Certifying the spin gap of a 10-site piece of the triangular lattice in the Hubbard model

The sites, with one orbital each, lie on a triangular grid:

   1
 2   3       4   5
   6   7   8   9
    10

The 15 nearest-neighbour bonds are 1–2–3, 4–5, 6–7–8–9, 1–3, 2–6, 3–6, 3–7, 4–8, 4–9, 5–9, 6–10 and 7–10. The Hamiltonian is H = −Σ tᵢⱼhᵢⱼ + U Σ nᵢ↑nᵢ↓, where hᵢⱼ = Σσ (c†ᵢσ cⱼσ + h.c.) hops along a bond. The hopping tᵢⱼ is 0.3 on 2–6, and 1 on the other bonds, with U = 8.

For eight electrons in this finite lattice model, E(S) is the lowest energy with total spin S. Which spin lies lowest, and by how much?

Bounds are rounded outwards (lower ones down, upper ones up). Gaps and ratios come from the rounded numbers.

The one-electron levels are −3.072, −2.525, −1.450, −0.193, 0.561, 0.877, 1, 1.123, 1.601 and 2.078, so eight free electrons close a shell below a gap of 0.754. Site by site, the frontier orbitals are (0.07, −0.01, 0.02, −0.06, −0.59, −0.30, 0.24, 0.63, −0.06, −0.31) at −0.193 and (0.39, 0.24, −0.46, 0.05, −0.18, −0.22, −0.16, 0.10, 0.05, 0.67) at 0.561. The table has the first four of the five possible spins.

S | multiplets | free electrons | E(S) ≤ (Lanczos vector)
0 | 13,860 | −14.48 | −8.0336
1 | 20,790 | −13.73 | −7.9985
2 | 8,250 | −11.40 | −7.1776
3 | 1,155 | −7.87 | −5.4562

The trial states suggest Δ = E(1) − E(0) ≈ 0.0351, but a positive lower bound on Δ needs a lower bound on E(1) above −8.0336. We minimize ⟨H⟩ over moments for which ⟨A†B⟩ is a positive semidefinite matrix, and verify the dual solution in interval arithmetic. The sector enters as ⟨A†Z⟩ = 0 for Z = Σnᵢ − 8 and the total Sᶻ − S and S⁺, which annihilate a multiplet's top state. Moments are averaged over the symmetry (4↔9). Rung 0 draws A and B from 1, cᵢσ, nᵢ, nᵢ↑nᵢ↓, cᵢ↑cᵢ↓ and the spins Sᵢ, and each later rung adds a family, all together with adjoints, spin-rotated images and i ↔ j.

rung | added | moments | seconds | E(0) ≥ | E(1) ≥ | Δ ≥ | Δ ≤
0 | – | 276 and 505 | 0.2 | −14.3836 | −13.7122 | −5.6786 | 6.3851
1 | nᵢ↓cᵢ↑ on the 10 sites | 386 and 725 | 0.3 | −9.4210 | −9.0961 | −1.0625 | 1.4225
2 | Sᶻᵢcⱼ↑ + S⁻ᵢcⱼ↓ on the 15 bonds | 991 and 2018 | 3.0 | −8.5677 | −8.3804 | −0.3468 | 0.5692
3 | Sᶻᵢcₖ↑ + S⁻ᵢcₖ↓ on the 11 pairs i, k two bonds apart | 1773 and 3799 | 18 | −8.3912 | −8.2639 | −0.2303 | 0.3927

No rung proves Δ > 0: the last leaves 0.2654 between the bounds on E(1), which is 7.6 times the expected gap. The differences of each rung's two lower bounds, 0.3249, 0.1873 and 0.1273 from rung 1 on, are only estimates. At rung 2, a rotation-invariant mixture with only ⟨S²⟩ ≥ 2 has 991 moments and gives E(1) ≥ −8.5843, a loss of 0.2039. Keeping Sᶻ = 1 but dropping the condition on S⁺ gives −8.3850, a loss of 0.0046.

Some uncertified moments at rung 3, beside the symmetry-averaged trial states', are:

moment | S = 0, optimum | S = 0, trial | S = 1, optimum | S = 1, trial
⟨Sᶻ₁⟩ | 0.000 | 0.000 | 0.090 | 0.043
⟨Sᶻ₂⟩ | 0.000 | 0.000 | 0.028 | −0.024
⟨Sᶻ₃⟩ | 0.000 | 0.000 | 0.087 | 0.124
⟨Sᶻ₄⟩ | 0.000 | 0.000 | −0.009 | −0.043
⟨Sᶻ₅⟩ | 0.000 | 0.000 | 0.243 | 0.293
⟨Sᶻ₆⟩ | 0.000 | 0.000 | 0.041 | 0.009
⟨Sᶻ₇⟩ | 0.000 | 0.000 | −0.002 | −0.039
⟨Sᶻ₈⟩ | 0.000 | 0.000 | 0.211 | 0.266
⟨h₁₂⟩ | 0.975 | 1.009 | 0.927 | 0.987
⟨h₁₃⟩ | 0.725 | 0.725 | 0.668 | 0.602
⟨h₂₃⟩ | 0.806 | 0.735 | 0.776 | 0.693
⟨h₂₆⟩ | 0.115 | 0.011 | 0.100 | −0.034
⟨h₃₆⟩ | 0.662 | 0.629 | 0.721 | 0.788
⟨h₃₇⟩ | 0.651 | 0.767 | 0.644 | 0.704
⟨h₄₅⟩ | 0.742 | 0.740 | 0.737 | 0.737
⟨h₄₈⟩ | 0.701 | 0.697 | 0.710 | 0.726
electrons per orbital at −0.193 | 1.200 | 1.149 | 1.064 | 0.967
electrons per orbital at 0.561 | 0.709 | 0.776 | 0.839 | 0.991
electrons per orbital at 0.877 | 0.335 | 0.330 | 0.415 | 0.357
electrons per orbital at 1.000 | 0.171 | 0.142 | 0.164 | 0.128

For other values of U the first rungs give these lower bounds on Δ.

U | E(0) ≤ | E(1) ≤ | difference | rung 1 | rung 2
−8 | −36.392 | −31.575 | 4.817 | 3.024 | 3.485
−2 | −18.458 | −17.146 | 1.312 | 0.926 | 1.042
1 | −12.923 | −12.382 | 0.541 | 0.437 | 0.504
2 | −11.647 | −11.279 | 0.368 | 0.043 | 0.262
4 | −9.841 | −9.689 | 0.152 | −0.581 | −0.087
16 | −6.722 | −6.713 | 0.009 | −1.206 | −0.437